Raising a lower bound a few operators at a time: one C–H σ bond and one Ge–C σ bond of germene with its C–H4 bond stretched to 1.40 Å, in a state of higher spin

Germene (CH₄Ge, SMILES C=[GeH2]), with its C–H4 bond stretched from 1.08 to 1.40 Å. Bond lengths in Å: C–Ge 1.80. We keep 4 electrons in 4 delocalized RHF/def2-SVP orbitals, named by their main parts, and freeze the other 38. Filled in the mean field: 1 = σ(C–Ge) + σ(C–H4), 2 = σ(C–Ge) − σ(C–H4). Empty: 3 = σ*(C–H4) + σ*(C–Ge), 4 = σ*(C–H4) − σ*(C–Ge).

Let a_p and b_p remove an up and a down electron from orbital p, and E_pq = a_p†a_q + b_p†b_q. Then H = Σ h_pq E_pq + ½ Σ (pq|rs) (E_pq E_rs − δ_qr E_ps) is defined by these rounded integrals, with h_pq = h_qp and (pq|rs) = (qp|rs) = (rs|pq). Any others are set to zero. That can drop small repulsion integrals, apart from their mean field, which we add to h. With that and the rounding, this H is only a model of the active space. Energies are in millihartree.
h11 = −2085, h22 = −1765, h33 = −1306, h44 = −1116, h12 = 11, h13 = −217, h14 = 133, h23 = 82, h24 = 154, h34 = −94
(11|11) = 556, (11|22) = 439, (11|33) = 447, (11|44) = 450, (22|22) = 485, (22|33) = 463, (22|44) = 403, (33|33) = 490, (33|44) = 396, (44|44) = 438
(12|12) = 93, (13|13) = 76, (14|14) = 52, (23|23) = 91, (24|24) = 73, (34|34) = 68
(11|12) = 38, (11|13) = 90, (11|14) = −54, (11|23) = −51, (11|24) = −59, (11|34) = −12, (22|12) = −49, (22|13) = 43, (22|14) = −48, (22|23) = 12, (22|24) = −38, (22|34) = 71, (33|12) = −57, (33|13) = 67, (33|14) = −51, (33|23) = 15, (33|24) = −25, (33|34) = 66, (44|12) = 34, (44|13) = 53, (44|14) = −50, (44|23) = −41, (44|24) = −68, (44|34) = 5
(12|13) = −8, (12|14) = −2, (12|23) = −40, (12|24) = −17, (12|34) = −61, (13|14) = −27, (13|23) = −44, (13|24) = −49, (13|34) = −5, (14|23) = −13, (14|24) = 30, (14|34) = −14, (23|24) = 51, (23|34) = 41

Here we take a higher spin than the mean field has, and keep the same orbitals and geometry.

E₀ is the lowest energy of this finite-basis H for N↑ = 3 up and N↓ = 1 down electrons. Write u_p = a_p†a_p and d_p = b_p†b_p for the occupations. ⟨H⟩ is linear in the moments, the expectation values of normal-ordered products, which make up the reduced density matrices (RDMs). As H is real, we can take the state to be real, so that a product and its adjoint have the same moment. Minimizing ⟨H⟩ over all values of the moments that meet a chosen set of necessary conditions is a semidefinite program, and gives a lower bound (the variational 2-RDM method, or bootstrap).

The N-representability conditions that we impose are:
- Sum rules: ⟨(N↑ − 3)X⟩ = ⟨(N↓ − 1)X⟩ = 0, where X is 1, a_p†a_q or b_p†b_q.
- Box bounds: a product of occupations has a moment between 0 and 1, and any other moment is within ±0.5.
- ⟨A†A⟩ ≥ 0 for each single operator A that is a product of one or two creators or annihilators.
- The square O†O has ⟨O†O⟩ ≥ 0 for every real combination O of the operators in a chosen basis, so that their moment matrix ⟨A†B⟩ is positive semidefinite. It has a block for each way of changing N↑ and N↓: a†a (with b†b and 1), a†b, b†a, aa, ba, bb, a†a†, a†b†, b†b†, a, b, a† and b†. Complete blocks give the P (pair), Q (hole pair) and G (particle–hole) conditions.

This H is small enough to diagonalize, so we do that first. To make a trial state, we take the main kets of the exact lowest state, and optimize and round their amplitudes. This trial state, which we don't normalize, gives an upper bound. In its kets, pq creates the singlet pair a_p†b_q† + a_q†b_p†, pp creates a_p†b_p†, and a lone p creates a_p†.
ψ = 500|11 2 3⟩ + 187|11 2 4⟩ − 127|22 1 3⟩ − 53|22 1 4⟩ − 23|44 2 3⟩ − 18|33 2 4⟩ + 17|44 1 3⟩ + 13|44 1 2⟩ + 11|33 1 4⟩ + 10|14 2 3⟩ − 6|12 3 4⟩ − 4|11 3 4⟩ − 4|22 3 4⟩ − 3|23 1 4⟩
Its energy is U ≈ −4764.042, and its correlation energy, counted from the determinant of its most occupied natural orbitals, is 6.7. The orbitals hold 1.93, 1.06, 0.88 and 0.13 electrons. By the gap we mean U minus the lower bound, and by a gain or loss a rise or fall of the lower bound. We also solve with complete blocks beforehand, and use that bound and E₀ to judge our progress and decide when to stop.

We start with these operators in the basis:
Complete blocks: a†a†, a†b†, b†b†
The bound is then −5035.2.

At each step we look for single operators or small groups that would rule out the current minimizer, and shortlist them, mainly by cheap estimates that use ψ. We try each candidate by solving again, and keep the one that raises the bound most per operator. Those that we show or work through are picked afterwards: the winner, and a sample that favours large gains and violations. Choices are made before rounding, and ties or very near ties are broken arbitrarily. Gains, losses and computed bounds follow from the rounded gaps, so a very small gain or loss shows as zero. Moments, matrix entries, weights and other diagnostics are each rounded from unrounded values, so they can disagree in the last digits, or show as zero when small. Numbers are computed in floating point unless they are called proved. Proved bounds are rounded outwards, and the windows between them come from the printed numbers, as do percentages. By the minimizer we mean the optimal moments, taken near their analytic centre if they aren't unique.

The dual solution is a certificate: it writes ⟨H⟩ as the bound plus nonnegative terms, such as weighted squares. A term's slack is its value in ψ, so the slacks add up to the gap and show where the bound, or ψ, falls short. In a tight certificate, an operator's square can therefore have a large weight only if the operator nearly annihilates ψ. A certificate's split into squares isn't unique, so squares that we quote in different places can come from different splits. In tables, O combines the new operators, and perhaps some already in the basis, so that its square has a negative average at the minimizer.

Step 1. The gap is 271.2. We try 22 candidates, and show 10.
Slack in each block or other part of the certificate, leaving out any that rounds to zero: a†b† 147, b†b† 124.
The off-diagonal moments that lower the minimizer's energy most, relative to ψ, are ⟨b2†b4⟩ = −0.42 (0.01 in ψ; coefficient 308 in ⟨H⟩, counting every term with this moment), ⟨b2†b3⟩ = −0.47 (0.00 in ψ; coefficient 164 in ⟨H⟩) and ⟨b3†b4⟩ = 0.40 (0.00 in ψ; coefficient −188 in ⟨H⟩).
add | O | ⟨O†O⟩ | in ψ | gain
a3†a4, b2†b3, b4†b3, d4 | b2†b3 + b4†b3 − d4 + 0.8 a3†a4 | −4.3 | 0.09 | 136.0
d2, b2†b3 | b2†b3 + 0.9 d2 | −0.75 | 0.052 | 49.8
b3†b2, b3†b4 | b3†b4 + 0.9 b3†b2 | −1.5 | 0.07 | 27.9
b4†b2, b4†b3 | b4†b3 + 0.9 b4†b2 | −1.5 | 0.05 | 50.1
a3†b4, a4†b2, a4†b3 | a3†b4 − a4†b3 − 0.7 a4†b2 | −1.6 | 0.03 | 92.0
a3†b4, a4†b3 | a3†b4 − a4†b3 | −0.93 | 0.001 | 57.4
b2a3, b3a3, b4a4 | b3a3 + b4a4 + 0.7 b2a3 | −1.6 | 0.04 | 94.6
b3a3, b4a4 | b3a3 + b4a4 | −0.93 | 0.005 | 56.8
b2b1, b3b1, b4b2 | b3b1 + 0.8 b2b1 − 0.4 b4b2 | −0.88 | 0 | 78.5
b4b2, b4b3 | b4b2 − b4b3 | −0.88 | 0 | 50.0
We keep a3†a4, b2†b3, b4†b3 and d4. The new certificate has a3†a4 in the square of b4†b3 + 0.31 a3†a4 + 0.28 b2†b3 − 0.27 d4, with weight 180, and its cross terms with a3†a4 supply 110 of the coefficient 136 of ⟨a3†b3†b4a4⟩ in ⟨H⟩.

Step 2. The gap is 135.2. We try 35 candidates, and show 11.
Terms with most slack, taking at most one from each block: the square of a3†b4† + 0.82 a4†b3† − 0.79 a1†b1† − 0.48 a2†b1† + … with weight 62 has 62; the square of b1†b3† − 0.41 b2†b4† + 0.25 b1†b2† − 0.13 b3†b4† + … with weight 108 has 29.
(a) The minimizer has ⟨b1†b3†b4b2⟩ = 0.34 (0.00 in ψ; coefficient −96 in ⟨H⟩), ⟨d2⟩ = 0.13, ⟨d3⟩ = 0.04, ⟨d1d2⟩ = 0 and ⟨d3d4⟩ = 0. For O = b4†b3 − 0.9 b1†b2,
⟨O†O⟩ = [⟨d3⟩ − ⟨d3d4⟩] + 0.81[⟨d2⟩ − ⟨d1d2⟩] − 1.8⟨b1†b3†b4b2⟩ = 0.04 + 0.11 − 0.61 = −0.46, against 0.052 in ψ.
Adding b1†b2 gains 30.5.
(b) The minimizer has ⟨d1d3⟩ = 0 and ⟨d2d4⟩ = 0. For O = b3b1 − b4b2,
⟨O†O⟩ = ⟨d1d3⟩ + ⟨d2d4⟩ − 2⟨b1†b3†b4b2⟩ = 0.00 + 0.00 − 0.68 = −0.68, against 0 in ψ.
Adding b3b1 and b4b2 gains 24.2.
(c) The minimizer has ⟨b1†b3†b4b2⟩ = 0.34 (0.00 in ψ; coefficient −96 in ⟨H⟩) and ⟨a3†b4†b3a4⟩ = −0.38 (0.00 in ψ; coefficient 136 in ⟨H⟩). For A = b4†b3, B = b1†b2, C = b3†b4 and D = a4†a3,
⟨A†A⟩ = ⟨d3⟩ − ⟨d3d4⟩ = 0.04
⟨A†B⟩ = ⟨b1†b3†b4b2⟩ = 0.34, ⟨B†B⟩ = ⟨d2⟩ − ⟨d1d2⟩ = 0.13
⟨A†C⟩ = 0, ⟨B†C⟩ = ⟨b1†b4†b3b2⟩ = 0.26, ⟨C†C⟩ = ⟨d4⟩ − ⟨d3d4⟩ = 0.01
⟨A†D⟩ = ⟨a3†b4†b3a4⟩ = −0.38, ⟨B†D⟩ = ⟨a3†b1†b2a4⟩ = 0.10, ⟨C†D⟩ = ⟨a3†b3†b4a4⟩ = −0.12, ⟨D†D⟩ = ⟨u3⟩ − ⟨u3u4⟩ = 0.59
So O = A − 0.9B + 0.6C + 0.5D has ⟨O†O⟩ = −1.1, against 0.19 in ψ.
Adding a4†a3, b1†b2 and b3†b4 gains 75.1, and separately they gain 26.8, 30.5 and 16.7.
Gains from other candidates: u3 → 12.3; u3, b1†b2 and b3†b4 → 75.8; d1 → 1.6; b1†b2, b2†b1 and b3†b4 → 56.5; b1†b2 and b3†b4 → 56.1; b1†b4 → 23.3; b2†b1 → 11.5; b2†b4 → 5.5.
We keep b1†b2, which moves an electron from σ(C–Ge) − σ(C–H4) to σ(C–Ge) + σ(C–H4). To see why b1†b2 and a3†a4 go together, note that b1†b2|22 1 3⟩ = −a3†a4|11 2 4⟩. These kets have amplitudes −127 and 187 in ψ, so they cancel in b1†b2 − 0.68 a3†a4. Its square averages to 0.014 in ψ, against 0.062 for b1†b2 alone. The new certificate has b1†b2 in the square of b4†b3 − 0.45 d4 + 0.36 a3†a4 − 0.35 b1†b2 + …, with weight 142, and its cross terms with b1†b2 supply −36 of the coefficient −122 of ⟨a3†b2†b1a4⟩ in ⟨H⟩.

Step 3. The gap is 104.7. We try 35 candidates, and show 12.
Slack by part: a†a 2, a†b† 91, b†b† 12.
(a) The minimizer has ⟨b1†b4†b3b2⟩ = 0.26 (0.00 in ψ; coefficient −24 in ⟨H⟩), ⟨d2⟩ = 0.05, ⟨d4⟩ = 0.00, ⟨d1d2⟩ = 0 and ⟨d3d4⟩ = 0. For O = b3†b4 − 0.9 b1†b2,
⟨O†O⟩ = [⟨d4⟩ − ⟨d3d4⟩] + 0.81[⟨d2⟩ − ⟨d1d2⟩] − 1.8⟨b1†b4†b3b2⟩ = 0.00 + 0.04 − 0.47 = −0.43, against 0.054 in ψ.
Adding b3†b4 gains 25.6.
(b) The minimizer has ⟨a3†b4†b3a4⟩ = −0.34 (0.00 in ψ; coefficient 136 in ⟨H⟩), ⟨u3d4⟩ = 0.00 and ⟨u4d3⟩ = 0.04. For O = b4a3 + b3a4,
⟨O†O⟩ = ⟨u3d4⟩ + ⟨u4d3⟩ + 2⟨a3†b4†b3a4⟩ = 0.00 + 0.04 − 0.68 = −0.64, against 0.005 in ψ.
Adding b4a3 and b3a4 gains 20.4.
(c) The minimizer has ⟨a3†b2†b3a4⟩ = −0.38 (0.00 in ψ; coefficient 82 in ⟨H⟩), ⟨u3⟩ = 0.71, ⟨d3⟩ = 0.04, ⟨u3u4⟩ = 0.07, ⟨d2d3⟩ = 0 and ⟨d3b2†b4⟩ = 0.04. For O = b2†b3 + 0.9 b4†b3 + 0.8 a4†a3,
⟨O†O⟩ = [⟨d3⟩ − ⟨d2d3⟩] + 0.81[⟨d3⟩ − ⟨d3d4⟩] + 0.64[⟨u3⟩ − ⟨u3u4⟩] − 1.8⟨d3b2†b4⟩ + 1.6⟨a3†b2†b3a4⟩ + 1.44⟨a3†b4†b3a4⟩ = 0.04 + 0.03 + 0.41 − 0.07 − 0.61 − 0.49 = −0.69, against 0.56 in ψ.
Adding a4†a3 gains 32.7.
Gains from other candidates: a1†a3 → 2.7; a3†a2 → 1.3; a4†a2 → 5.7; u4, b3†b2 and b3†b4 → 49.1; b2†b1 → 6.0; d2 → 3.8; b3†b2 → 5.3; a3†b3 and a4†b2 → 4.4; a3†b3 and a4†b4 → 21.6.
We keep a4†a3. The new certificate has a4†a3 in the square of b4†b3 − 0.56 d4 + 0.39 b2†b3 + 0.32 a4†a3 + …, with weight 140, and its cross terms with a4†a3 supply 89 of the coefficient 136 of ⟨a3†b4†b3a4⟩ in ⟨H⟩.

Step 4. The gap is 72.0. We try 33 candidates, and show 7.
Terms with most slack: the square of a2†b2† + 0.75 a1†b2† − 0.72 a2†b4† − 0.43 a1†b4† + … with weight 92 has 21; the square of b4†b3 − 0.65 d4 + 0.41 b2†b3 − 0.36 b1†b2 + … with weight 131 has 11; the square of b1†b2† − 0.16 b3†b4† − 0.15 b1†b4† − 0.12 b1†b3† + … with weight 243 has 7.
Off the diagonal, the energy is lowered most by ⟨u3b3†b4⟩ = −0.39 (0.00 in ψ; coefficient 132 in ⟨H⟩), ⟨d2a3†a4⟩ = −0.18 (0.02 in ψ; coefficient 142 in ⟨H⟩) and ⟨a1†a3⟩ = 0.05 (0.00 in ψ; coefficient −434 in ⟨H⟩).
The minimizer has ⟨a2†b4†b3a3⟩ = −0.13 (0.00 in ψ; coefficient 82 in ⟨H⟩) and ⟨a3†b4†b3a4⟩ = −0.10 (0.00 in ψ; coefficient 136 in ⟨H⟩). For A = b4†b3, B = a3†a2, C = a3†a4 and D = a4†a3,
⟨A†A⟩ = ⟨d3⟩ − ⟨d3d4⟩ = 0.039
⟨A†B⟩ = ⟨a2†b4†b3a3⟩ = −0.125, ⟨B†B⟩ = ⟨u2⟩ − ⟨u2u3⟩ = 0.49
⟨A†C⟩ = ⟨a3†b3†b4a4⟩ = −0.079, ⟨B†C⟩ = ⟨a2†a4⟩ − ⟨u3a2†a4⟩ = 0, ⟨C†C⟩ = ⟨u4⟩ − ⟨u3u4⟩ = 0.49
⟨A†D⟩ = ⟨a3†b4†b3a4⟩ = −0.103, ⟨B†D⟩ = 0, ⟨C†D⟩ = 0, ⟨D†D⟩ = ⟨u3⟩ − ⟨u3u4⟩ = 0.44
So O = A + 0.2B + 0.2C + 0.2D has ⟨O†O⟩ = −0.027, against 0.046 in ψ.
Adding a3†a2 gains 3.0.
Other candidates:
add | O | ⟨O†O⟩ | in ψ | gain
a2†a4 | a2†a4 + 0.8 b2†b3 − 0.8 d4 | −0.13 | 0.006 | 1.3
u3, b3†b4 | b3†b4 − 0.8 b1†b2 + 0.5 u3 | −0.82 | 0.094 | 18.4
a4†a2 | b2†b3 − 0.7 d4 + 0.4 a4†a2 + 0.2 a4†a3 | −0.049 | 0.18 | 2.1
b3†b4 | b3†b4 − 0.9 b1†b2 | −0.49 | 0.054 | 11.9
b3a3, b4a3 | b3a3 + b4a3 | −0.73 | 0.001 | 7.2
b4b1, b3b2 | b4b1 − b3b2 | −0.62 | 0 | 6.9
We keep b3†b4. Since b3†b4 takes an electron from the nearly empty orbital 4, it nearly annihilates ψ, and its square averages to only 0.0036 there. The new certificate has b3†b4 in the square of d4 − 0.92 b3†b4 − 0.69 b2†b3 − 0.26 a4†a3 + …, with weight 100, and its cross terms with b3†b4 supply 47 of the coefficient 136 of ⟨a3†b3†b4a4⟩ in ⟨H⟩.

Step 5. The gap is 60.1. We try 32 candidates, and show 7.
The minimizer has ⟨u4b3†b4⟩ = 0.39 (0.00 in ψ; coefficient 10 in ⟨H⟩), ⟨u3b3†b4⟩ = −0.38 (0.00 in ψ; coefficient 132 in ⟨H⟩), ⟨u3⟩ = 0.53, ⟨u4⟩ = 0.54, ⟨d3⟩ = 0.02, ⟨d4⟩ = 0.02, ⟨u3u4⟩ = 0.07 and ⟨d3d4⟩ = 0. For O = b3†b4 + b4†b3 + 0.7 u3 − 0.7 u4,
⟨O†O⟩ = [⟨d4⟩ − ⟨d3d4⟩] + [⟨d3⟩ − ⟨d3d4⟩] + 0.49⟨u3⟩ + 0.49⟨u4⟩ + 2.8⟨u3b3†b4⟩ − 2.8⟨u4b3†b4⟩ − 0.98⟨u3u4⟩ = 0.56 (diagonal) − 2.22 (cross terms) = −1.66, against 0.49 in ψ.
Adding u3 and u4 gains 6.7, and separately they gain 6.5 and 5.5.
Other candidates:
add | O | ⟨O†O⟩ | in ψ | gain
a2†a4 | a2†a4 + 0.9 b2†b3 − 0.8 d4 | −0.14 | 0.006 | 1.4
u3 | b3†b4 + b4†b3 + 0.9 u3 | −0.91 | 0.71 | 6.5
a4†a2 | b2†b3 + 0.3 a4†a2 | −0.024 | 0.083 | 2.6
u4 | b3†b4 + b4†b3 − 0.9 u4 | −0.92 | 0.12 | 5.5
a3†b3, a3†b4 | a3†b3 − a3†b4 | −0.73 | <0.001 | 6.9
b3a3, b4a3 | b3a3 + b4a3 | −0.73 | 0.001 | 6.9
We keep u3. Note that b1†b2|22 1 3⟩ = −u3|11 2 3⟩. These kets have amplitudes −127 and 500 in ψ, so they cancel in b1†b2 − 0.25 u3. Its square averages to 0.013 in ψ, against 0.062 for b1†b2 alone. The new certificate has u3 in the square of b2†b3 − 0.86 b1†b2 + 0.85 b4†b3 + 0.26 b3†b4 + 0.17 u3 + …, with weight 60, and its cross terms with u3 supply 23 of the coefficient 132 of ⟨u3b3†b4⟩ in ⟨H⟩.

Step 6. The gap is 53.6. We try 31 candidates, and show 10.
Terms with most slack: the square of a2†b2† − 0.91 a2†b4† + 0.73 a1†b2† − 0.56 a1†b4† + … with weight 76 has 21; the square of b1†b2† − 0.13 b3†b4† − 0.12 b1†b4† − 0.12 b1†b3† + … with weight 292 has 6.
Off the diagonal, the energy is lowered most by ⟨a2†b2†b4a4⟩ = −0.17 (−0.01 in ψ; coefficient 146 in ⟨H⟩), ⟨a2†b4†b2a4⟩ = −0.15 (0.00 in ψ; coefficient 146 in ⟨H⟩) and ⟨a2†b3†b2a4⟩ = −0.14 (0.00 in ψ; coefficient 102 in ⟨H⟩).
add | O | ⟨O†O⟩ | in ψ | gain
a1†a2 | a1†a2 − 0.9 b3†b4 − 0.7 b4†b3 | −0.029 | 0.0035 | 2.8
a1†a4 | a1†a4 + b2†b3 | −0.15 | 0.004 | 3.0
a1†a4, a2†a4, b2†b4, b4†b2 | a2†a4 + 0.9 b2†b4 + 0.8 b4†b2 + 0.6 a1†a4 | −0.61 | 0.027 | 29.4
a2†a3 | a2†a3 + b3†b4 − 0.9 b2†b3 | −0.087 | 0.0053 | 1.2
a2†a4 | b2†b3 + 0.9 a2†a4 | −0.21 | 0.003 | 5.6
u4 | b3†b4 + 0.4 b4†b3 − 0.3 u4 + 0.1 u3 + 0.1 a4†a3 | −0.0061 | 0.014 | 0.2
b4†b1 | b2†b3 − 0.8 d4 + 0.2 b4†b1 | −0.028 | 0.033 | 2.6
a1†b2, a2†b2, a4†b3, a4†b4 | a2†b2 − 0.9 a4†b3 − 0.9 a4†b4 + 0.6 a1†b2 | −0.75 | <0.001 | 17.4
b3a2, b4a2, b2a4, b4a4 | b2a4 + 0.8 b4a2 + 0.6 b3a2 − 0.4 b4a4 | −0.45 | 0.009 | 14.7
b2b1, b4b3 | b2b1 − b4b3 | −0.28 | 0 | 6.1
We keep a1†a4, a2†a4, b2†b4 and b4†b2.

Step 7. The gap is 24.21. We try 26 candidates, and show 10.
Slack by part: single operators 0.1, a†a 7.2, a†b† 10.2, b†b† 6.7.
Off the diagonal, the energy is lowered most by ⟨b1†b2†b4b3⟩ = 0.15 (0.00 in ψ; coefficient −72 in ⟨H⟩), ⟨a2†b2†b3a4⟩ = −0.07 (0.00 in ψ; coefficient 102 in ⟨H⟩) and ⟨a1†a3⟩ = 0.016 (−0.001 in ψ; coefficient −434 in ⟨H⟩).
add | O | ⟨O†O⟩ | in ψ | gain
a1†a2 | d4 + 0.7 a1†a2 + 0.4 b1†b2 − 0.3 a3†a4 − 0.1 a4†a3 | −0.012 | 0.0071 | 1.95
u2 | b3†b4 + 0.9 b2†b3 + 0.6 u3 − 0.5 u2 + 0.3 a4†a3 | −0.050 | 0.024 | 4.10
a4†a2 | b2†b3 − 0.6 b1†b2 + 0.2 u3 + 0.1 a4†a2 + 0.1 a4†a3 | −0.0040 | 0.017 | 0.54
b1†b3 | b1†b3 − 0.8 b4†b2 | −0.17 | 0.041 | 10.70
b1†b4 | b1†b4 + b2†b4 − 0.9 b2†b3 | −0.031 | 0.012 | 1.44
b1†b4, b3†b1, b3†b2 | b1†b4 + 0.9 b3†b2 − 0.2 b3†b1 | −0.23 | 0.005 | 12.87
d2 | b4†b3 + 0.8 b3†b4 + 0.6 d2 + 0.3 a3†a4 | −0.022 | 0.045 | 1.30
b3†b1 | b2†b4 + 0.7 b3†b4 − 0.2 b3†b1 | −0.037 | 0.036 | 5.85
a3†b4, a4†b4 | a3†b4 + 0.9 a4†b4 | −0.055 | 0.0001 | 2.25
b2b1, b4b3 | b2b1 − b4b3 | −0.29 | 0 | 7.56
We keep b1†b3. Since b1†b3 puts an electron into the nearly full σ(C–Ge) + σ(C–H4), it nearly annihilates ψ, and its square averages to only 0.0015 there. The new certificate has b1†b3 in the square of b1†b3 − 0.92 b2†b4 − 0.51 a2†a4 − 0.35 b4†b2 + …, with weight 102, and its cross terms with b1†b3 supply all of the coefficient −72 of ⟨b1†b2†b4b3⟩ in ⟨H⟩.

Step 8. The gap is 13.51. We try 26 candidates, and show 9.
(a) The minimizer has ⟨a1†b2†b3a4⟩ = −0.06 (0.01 in ψ; coefficient −26 in ⟨H⟩). For A = a1†b3, B = a4†b2 and C = a4†b1,
⟨A†A⟩ = ⟨d3⟩ − ⟨u1d3⟩ = 0.00
⟨A†B⟩ = −⟨a1†b2†b3a4⟩ = 0.060, ⟨B†B⟩ = ⟨d2⟩ − ⟨u4d2⟩ = 0.04
⟨A†C⟩ = −⟨a1†b1†b3a4⟩ = −0.06, ⟨B†C⟩ = ⟨b1†b2⟩ − ⟨u4b1†b2⟩ = 0.18, ⟨C†C⟩ = ⟨d1⟩ − ⟨u4d1⟩ = 0.77
So O = A − 0.9B + 0.3C has ⟨O†O⟩ = −0.14, against 0.001 in ψ.
Adding a1†b3, a4†b1 and a4†b2 gains 1.75.
(b) The minimizer has ⟨a1†b2†b3a4⟩ = −0.060 (0.01 in ψ; coefficient −26 in ⟨H⟩), ⟨u1u4⟩ = 0.172 (0.13 in ψ), ⟨u4⟩ = 0.182, ⟨d2⟩ = 0.08 and ⟨d2d3⟩ = 0. For O = a1†a4 + 0.6 b3†b2,
⟨O†O⟩ = [⟨u4⟩ − ⟨u1u4⟩] + 0.36[⟨d2⟩ − ⟨d2d3⟩] + 1.2⟨a1†b2†b3a4⟩ = 0.010 + 0.029 − 0.072 = −0.033, against 0.034 in ψ.
Adding b3†b2 gains 1.90.
(c) The minimizer has ⟨a1†b2†b3a4⟩ = −0.06 (0.01 in ψ; coefficient −26 in ⟨H⟩) and ⟨u1u4⟩ = 0.17 (0.13 in ψ). For A = a1†a4, B = b3†b2 and C = b3†b1,
⟨A†A⟩ = ⟨u4⟩ − ⟨u1u4⟩ = 0.01
⟨A†B⟩ = ⟨a1†b2†b3a4⟩ = −0.060, ⟨B†B⟩ = ⟨d2⟩ − ⟨d2d3⟩ = 0.08
⟨A†C⟩ = ⟨a1†b1†b3a4⟩ = 0.06, ⟨B†C⟩ = ⟨b1†b2⟩ − ⟨d3b1†b2⟩ = 0.21, ⟨C†C⟩ = ⟨d1⟩ − ⟨d1d3⟩ = 0.91
So O = A + 0.8B − 0.2C has ⟨O†O⟩ = −0.090, against 0.0032 in ψ.
Adding b3†b1 and b3†b2 gains 4.74, and separately they gain 1.62 and 1.90.
Gains from other candidates: the constant → 2.23; u1 → 2.29; u2 → 1.75; b1†b4 → 1.73; b2†b1 → 1.50; d3 → 0.72.
We keep b3†b1 and b3†b2.

Step 9. The gap is 8.77. We try 23 candidates.
Off the diagonal, the energy is lowered most by ⟨b1†b3⟩ = 0.013 (0.002 in ψ; coefficient −434 in ⟨H⟩), ⟨a1†a3⟩ = 0.009 (−0.001 in ψ; coefficient −434 in ⟨H⟩), ⟨u4b2†b4⟩ = 0.033 (0.002 in ψ; coefficient −136 in ⟨H⟩) and ⟨a1†b1†b4a4⟩ = −0.066 (−0.038 in ψ; coefficient 104 in ⟨H⟩).
As a check, we then solve for each operator not yet in block a†a, with these gains: the constant → 2.04; u1 → 1.79; a1†a2 → 0.92; a1†a3 → 1.35; a2†a1 → 0.76; u2 → 1.71; a2†a3 → 1.46; a3†a1 → 1.03; a3†a2 → 0.48; a4†a1 → 0.53; a4†a2 → 0.40; u4 → 1.20; d1 → 1.52; b1†b4 → 0.95; b2†b1 → 1.01; d2 → 0.74; d3 → 1.12; b4†b1 → 0.93.
The best of these is also the best of our candidates. We keep the constant.

Step 10. The gap is 6.73. We try 24 candidates, and show 9.
Terms with most slack: the square of a1†b1† + 0.77 a2†b1† + 0.31 a1†b2† − 0.2 a3†b1† + … with weight 327 has 2.4; the square of b3†b4 − 0.75 d4 + 0.55 b2†b3 + 0.31 a3†a4 + … with weight 166 has 1.4.
add | O | ⟨O†O⟩ | in ψ | gain
u1 | b3†b4 − 0.4 u1 − 0.4 b2†b4 − 0.03 b3†b1 + 0.4 | −0.00088 | 0.0028 | 0.16
u2 | b4†b3 − 0.5 b2†b3 + 0.5 d4 + 0.44 u2 − 0.3 b1†b2 − 0.38 | −0.0015 | 0.0018 | 0.13
a3†a1 | b1†b3 − 0.7 b2†b4 + 0.7 b4†b3 + 0.2 a3†a1 | −0.0056 | 0.0032 | 0.60
b1†b4 | b1†b4 + 0.6 b2†b3 − 0.1 a4†a3 | −0.0073 | 0.0084 | 1.26
b2†b1 | b2†b4 − 0.4 b1†b3 + 0.2 a3†a4 − 0.2 b1†b2 − 0.07 b2†b1 | −0.0024 | 0.0046 | 0.71
d3 | d3 + 0.9 a2†a4 | −0.029 | 0.0026 | 0.86
b4†b1 | a2†a4 + 0.9 a1†a4 − 0.7 d4 + 0.2 b4†b1 − 0.1 b3†b1 | −0.0094 | 0.017 | 1.11
a2†b4, a4†b1 | a2†b4 − 0.1 a4†b1 | −0.0056 | 0.0036 | 0.44
b3a2, b3a4 | b3a2 + 0.9 b3a4 | −0.035 | 0.0023 | 0.29
We keep b1†b4.

Step 11. The gap is 5.47. We try 25 candidates, and show 11.
Slack by part: single operators 0.1, a†a 2.6, a†b† 2.8.
(a) The minimizer has ⟨a1†b1†b4a4⟩ = −0.061 (−0.038 in ψ; coefficient 104 in ⟨H⟩) and ⟨b3†b4⟩ = −0.0003 (−0.0018 in ψ; coefficient −188 in ⟨H⟩). For A = b1†b4, B = b1†b3 and C = a4†a1,
⟨A†A⟩ = ⟨d4⟩ − ⟨d1d4⟩ = 0.001
⟨A†B⟩ = ⟨b3†b4⟩ − ⟨d1b3†b4⟩ = 0.0004, ⟨B†B⟩ = ⟨d3⟩ − ⟨d1d3⟩ = 0.002
⟨A†C⟩ = ⟨a1†b1†b4a4⟩ = −0.061, ⟨B†C⟩ = ⟨a1†b1†b3a4⟩ = 0.042, ⟨C†C⟩ = ⟨u1⟩ − ⟨u1u4⟩ = 0.86
So O = A − 0.7B + 0.1C has ⟨O†O⟩ = −0.0081, against 0.0039 in ψ.
Adding a4†a1 gains 1.35.
(b) The minimizer has ⟨b2†b3⟩ = −0.004 (0.000 in ψ; coefficient 164 in ⟨H⟩) and ⟨d4⟩ = 0.0014 (0.0036 in ψ). For A = b2†b3, B = b2†b4, C = u2 and D = 1,
⟨A†A⟩ = ⟨d3⟩ − ⟨d2d3⟩ = 0.00163
⟨A†B⟩ = ⟨b3†b4⟩ − ⟨d2b3†b4⟩ = −0.00090, ⟨B†B⟩ = ⟨d4⟩ − ⟨d2d4⟩ = 0.00141
⟨A†C⟩ = ⟨u2b2†b3⟩ = −0.00137, ⟨B†C⟩ = ⟨u2b2†b4⟩ = 0.00817, ⟨C†C⟩ = ⟨u2⟩ = 0.9927
⟨A†D⟩ = ⟨b2†b3⟩ = −0.00382, ⟨B†D⟩ = ⟨b2†b4⟩ = 0.00715, ⟨C†D⟩ = ⟨u2⟩ = 0.99269, ⟨D†D⟩ = 1
So O = A + 0.9B − 0.4C + 0.4D has ⟨O†O⟩ = −0.00037, against 0.0013 in ψ.
Adding u2 gains 0.17.
Gains from other candidates: a2†a3 → 0.81; a3†a1 → 1.31; a3†a2 → 1.14; d3 → 0.32; b4†b1 → 0.56; a1†b4 and a4†b1 → 0.46; a2†b4, a3†b3 and a3†b4 → 0.64; a2†b4 and a4†b1 → 0.47; b3a2 and b3a4 → 0.15.
We keep a4†a1. Note that b1†b4|44 2 3⟩ = a4†a1|11 2 3⟩. These kets have amplitudes −23 and 500 in ψ, so they cancel in b1†b4 + 0.046 a4†a1. Its square averages to 0.0019 in ψ, against 0.0036 for b1†b4 alone. The new certificate has a4†a1 in the square of b1†b4 − 0.6 b1†b3 + 0.29 a1†a4 + 0.08 a4†a1 + …, with weight 212, and its cross terms with a4†a1 supply 35 of the coefficient 104 of ⟨a1†b1†b4a4⟩ in ⟨H⟩.

Step 12. The gap is 4.12. We try 23 candidates, and show 7.
(a) The minimizer has ⟨a2†b1†b4a4⟩ = −0.07 (−0.03 in ψ; coefficient 60 in ⟨H⟩). For A = b1†b4, B = a4†a2 and C = a4†a1,
⟨A†A⟩ = ⟨d4⟩ − ⟨d1d4⟩ = 0.0034
⟨A†B⟩ = ⟨a2†b1†b4a4⟩ = −0.070, ⟨B†B⟩ = ⟨u2⟩ − ⟨u2u4⟩ = 0.86
⟨A†C⟩ = ⟨a1†b1†b4a4⟩ = −0.046, ⟨B†C⟩ = ⟨a1†a2⟩ − ⟨u4a1†a2⟩ = 0, ⟨C†C⟩ = ⟨u1⟩ − ⟨u1u4⟩ = 0.86
So O = A + 0.1B + 0.05C has ⟨O†O⟩ = −0.0045, against 0.0051 in ψ.
Adding a4†a2 gains 1.74.
(b) The minimizer has ⟨d4a2†a3⟩ = 0.0092 (0.001 in ψ; coefficient −82 in ⟨H⟩), ⟨u2d4⟩ = 0.003 and ⟨u3d4⟩ = 0.003. For O = b4a2 − b4a3,
⟨O†O⟩ = ⟨u2d4⟩ + ⟨u3d4⟩ − 2⟨d4a2†a3⟩ = 0.0030 + 0.0030 − 0.0184 = −0.0124, against 0.0042 in ψ.
Adding b4a2 and b4a3 gains 0.23.
Gains from other candidates: a1†a3 → 0.35; a2†a3 → 0.96; a3†a2 → 1.45; d3 → 0.28; a2†b4 and a4†b1 → 0.36.
We keep a4†a2.

Step 13. The gap is 2.377. We try 22 candidates, and show 8.
Off the diagonal, the energy is lowered most by ⟨a3†b1†b2a4⟩ = 0.106 (0.087 in ψ; coefficient −122 in ⟨H⟩), ⟨b1†b3⟩ = 0.0054 (0.0022 in ψ; coefficient −434 in ⟨H⟩), ⟨u4b2†b4⟩ = 0.010 (0.002 in ψ; coefficient −136 in ⟨H⟩) and ⟨a1†a3⟩ = 0.0013 (−0.0010 in ψ; coefficient −434 in ⟨H⟩).
add | O | ⟨O†O⟩ | in ψ | gain
a2†a3 | a2†a3 − 0.8 d4 + 0.7 b3†b4 − 0.4 a1†a4 | −0.0092 | 0.0033 | 0.617
b2†b1 | b1†b2 + 0.9 d4 − 0.7 a3†a4 − 0.6 b2†b3 − 0.14 a4†a3 + 0.1 b2†b1 | −0.0037 | 0.0046 | 0.692
b2†b1, d2 | d2 − 0.9 a2†a4 + 0.5 a1†a4 − 0.2 b2†b1 | −0.010 | 0.0026 | 0.895
d2 | a1†a4 − 0.8 a2†a4 + 0.6 d4 − 0.5 b3†b2 + 0.2 d2 + 0.1 b3†b1 | −0.0014 | 0.0030 | 0.267
d3 | d3 + 0.9 a2†a4 | −0.011 | 0.0026 | 0.202
b4†b1 | b4†b2 − 0.7 a1†a4 − 0.6 a3†a4 − 0.3 b4†b1 + 0.2 u3 | −0.011 | 0.0024 | 0.325
a3†b4, a4†b4 | a3†b4 + 0.7 a4†b4 | −0.0069 | 0.00012 | 0.255
b4a3, b4a4 | b4a4 − 0.7 b4a3 | −0.0061 | 0.0041 | 0.130
We keep b2†b1, which moves an electron from σ(C–Ge) + σ(C–H4) to σ(C–Ge) − σ(C–H4).

Step 14. The gap is 1.685. We try 23 candidates, and show 8.
Slack by part: single operators 0.06, a†a 0.90, a†b† 0.73.
Off the diagonal, the energy is lowered most by ⟨u4b2†b4⟩ = 0.009 (0.002 in ψ; coefficient −136 in ⟨H⟩), ⟨u3b1†b3⟩ = −0.005 (0.000 in ψ; coefficient 134 in ⟨H⟩), ⟨a1†b1†b4a4⟩ = −0.044 (−0.038 in ψ; coefficient 104 in ⟨H⟩) and ⟨d3a1†a4⟩ = 0.007 (0.000 in ψ; coefficient −102 in ⟨H⟩).
add | O | ⟨O†O⟩ | in ψ | gain
u1 | b2†b3 + 0.8 b2†b4 + 0.41 u1 − 0.4 b4†b3 − 0.02 b2†b1 − 0.4 | −0.00038 | 0.00073 | 0.117
a1†a2 | b2†b3 + 0.7 b2†b4 − 0.6 a1†a2 − 0.2 d4 − 0.02 b2†b1 | −0.00088 | 0.0012 | 0.186
a2†a3 | a2†a3 + 0.5 b4†b3 + 0.4 b2†b4 + 0.4 b3†b4 − 0.4 d4 | −0.0050 | 0.0034 | 0.444
a3†a1 | b1†b3 − 0.5 b1†b4 − 0.4 b2†b4 + 0.2 a3†a1 − 0.05 a4†a2 + 0.04 a3†a4 | −0.00028 | 0.00050 | 0.153
d1 | d4 + 0.6 d1 − 0.5 a3†a4 + 0.16 b2†b1 − 0.07 a4†a3 − 0.43 | −0.00073 | 0.0016 | 0.536
d2 | a2†a4 − d2 + 0.2 b2†b1 | −0.0077 | 0.0042 | 0.203
a3†b4, a4†b4 | a3†b4 + 0.7 a4†b4 | −0.0062 | 0.00012 | 0.189
b3a2, b4a3, b3a4 | b3a2 + b3a4 + 0.5 b4a3 | −0.022 | 0.0036 | 0.226
We keep d1, which counts the down electrons in σ(C–Ge) + σ(C–H4). Note that d1|11 2 3⟩ = |11 2 3⟩. So this ket of ψ is annihilated by d1 − 1. Its square averages to 0.067 in ψ, against 0.93 for d1 alone. The new certificate has d1 in the square of b3†b4 − 0.96 b1†b2 − 0.91 d1 + 0.5 + …, with weight 64.

Step 15. The gap is 1.149. We try 23 candidates, and show 6.
Slack by part: single operators 0.04, a†a 0.48, a†b† 0.63.
add | O | ⟨O†O⟩ | in ψ | gain
a1†a3 | a1†a3 − b2†b4 − 0.9 b2†b3 | −0.0055 | 0.0039 | 0.379
a3†a2 | b2†b3 + 0.6 b2†b4 + 0.5 a3†a2 + 0.5 b4†b3 + 0.2 a4†a2 | −0.0022 | 0.0010 | 0.367
d2 | d2 − 0.9 a2†a4 + 0.6 a1†a4 − 0.24 b2†b1 | −0.0045 | 0.00034 | 0.118
d3 | d3 + 0.8 a2†a4 − 0.5 a1†a4 | −0.0074 | 0.0016 | 0.118
b4†b1 | b4†b2 − 0.8 a1†a4 − 0.6 a3†a4 − 0.3 b4†b1 + 0.2 u3 | −0.0076 | 0.0024 | 0.216
a3†b2, a3†b4 | a3†b4 − 0.5 a3†b2 | −0.0041 | 0.00060 | 0.150
We keep a1†a3. The new certificate has a1†a3 in the square of a1†a4 + 0.85 a2†a4 − 0.69 a1†a3 + 0.33 b2†b4 + …, with weight 119, and its cross terms with a1†a3 supply −164 of the coefficient −188 of ⟨a3†a4⟩ in ⟨H⟩.

Steps 16 and 17, showing only what we keep:
step | gap | add | O | ⟨O†O⟩ | in ψ | gain
16 | 0.770 | b4†b1 | b4†b2 − 0.9 a1†a4 − 0.6 a3†a4 − 0.3 b4†b1 + 0.2 u3 | −0.010 | 0.0025 | 0.320
17 | 0.450 | a2†a1 | b2†b3 − 0.8 a2†a1 + 0.6 b2†b4 + 0.5 b4†b3 | −0.0022 | 0.0011 | 0.178

With 24 operators added, the bound is −4764.314 and the gap is 0.272. We stop here to keep the program small.

Gains from completing one block: a†a → 0.222; a†b → 0.256; b†a → 0.000; aa → 0.000; ba → 0.216; bb → 0.030.
Completing every block, which gives all of P, Q and G, would leave a gap of 0.016. Adding the T1 and T2 conditions as well, ⟨O†O + OO†⟩ ≥ 0 for every cubic O, would leave 0.016.

Call an orbital full if it holds over 1.5 electrons in ψ, empty if under 0.5, and otherwise half-full. This is what the bound loses when a whole class of operators is taken out of the basis, leaving aside the constant and any linear operators:
takes electrons from | puts them into | operators | loss
half-full | full | 3 | 2.644
empty | full | 2 | 4.45
full | half-full | 3 | 2.76
empty | half-full | 4 | 52.6
half-full | half-full | 3 | 31.6
full | empty | 2 | 2.364
half-full | empty | 4 | 36.6
full | full | 1 | 0.234
empty | empty | 1 | 24.33
– | full, half-full | 8 | 434
– | empty, full | 4 | 18.03
– | half-full, half-full | 6 | 746
– | empty, half-full | 8 | 347
– | full, full | 1 | 14.40
– | empty, empty | 1 | 2.624

A cheaper search takes the candidate with the highest score per operator at each step, without trying the others. Let −v be the lowest eigenvalue that the candidate's block would have at the minimizer, and s the average in ψ of that eigenvector's square. From the same start, each score picks up to 13 operators, and stops sooner if it finds no candidate that fits. These are its picks, and the gap after each:
By the violation v: b4†b2 and b4†b3 → 221.1; b2†b3 → 186.5; b2†b4 → 183.1; a3†a4 → 134.6; b1†b4 → 106.4; b1†b3 → 96.4; b3†b4 → 80.5; d4 → 67.4; u4 → 53.8; a2†a4 → 28.25; a1†a4 → 19.24; b3†b2 → 14.55.
By the relative violation v/(v + s): b2b1 and b3b1 → 221.2; b4b1 → 180.6; b3b2 → 169.6; b4b2 → 149.4; b4b3 → 145.8; a1†b3 and a3†b1 → 145.5; a4†b3 → 145.0; a3†b4 → 93.7; a2†b2 → 89.8; a4†b4 → 69.0; a3†b3 → 31.9.
By their product v²/(v + s): b4†b2 and b4†b3 → 221.1; b2†b3 → 186.5; b2†b4 → 183.1; a3†a4 → 134.6; b1†b4 → 106.4; b1†b3 → 96.4; b3†b4 → 80.5; d4 → 67.4; u4 → 53.8; a2†a4 → 28.25; a1†a4 → 19.24; b3†b2 → 14.55.
The search above left 13.51 after 13 operators.

The sum-of-squares certificate for the conditions that we chose, rounded to rational numbers and verified in exact arithmetic, proves E₀ ≥ −4764.314. These are some of its main squares:
weight | operator | slack
199 | a2†b1† + 0.45 a1†b2† − 0.21 a2†b2† − 0.2 a3†b2† + … | 0.026
184 | a2†b2† − 0.49 a1†b2† − 0.35 a4†b1† + 0.35 a3†b3† + … | 0.016
156 | a2†b3† − 0.6 a1†b3† + 0.47 a3†b2† + 0.43 a2†b4† + … | 0.008
108 | b1†b2 + 0.66 a2†a4 − 0.61 a3†a4 − 0.6 b3†b4 + … | 0.049
69 | a4†b1† + 0.28 a4†b2† + 0.24 a2†b4† − 0.17 a1†b3† + … | 0.006
56 | d4 − 0.87 a2†a4 + 0.62 d1 − 0.51 b3†b4 + … | 0.025
The operator a1†b2† − 1.4 a2†b2† puts an electron into the combination of orbitals φ1 − 1.4φ2 (where φ_p is orbital p), which already holds 1.00 up electrons. So its square averages to only 0.000033 in ψ, against 0.0028 for a1†b2† alone.

With the trial state, we have proved −4764.314 ≤ E₀ ≤ −4764.041, a window of 0.273, or 4.1% of ψ's correlation energy. Our earlier diagonalization gave E₀ ≈ −4764.057, so the lower bound is off by 0.257 and the upper by 0.016.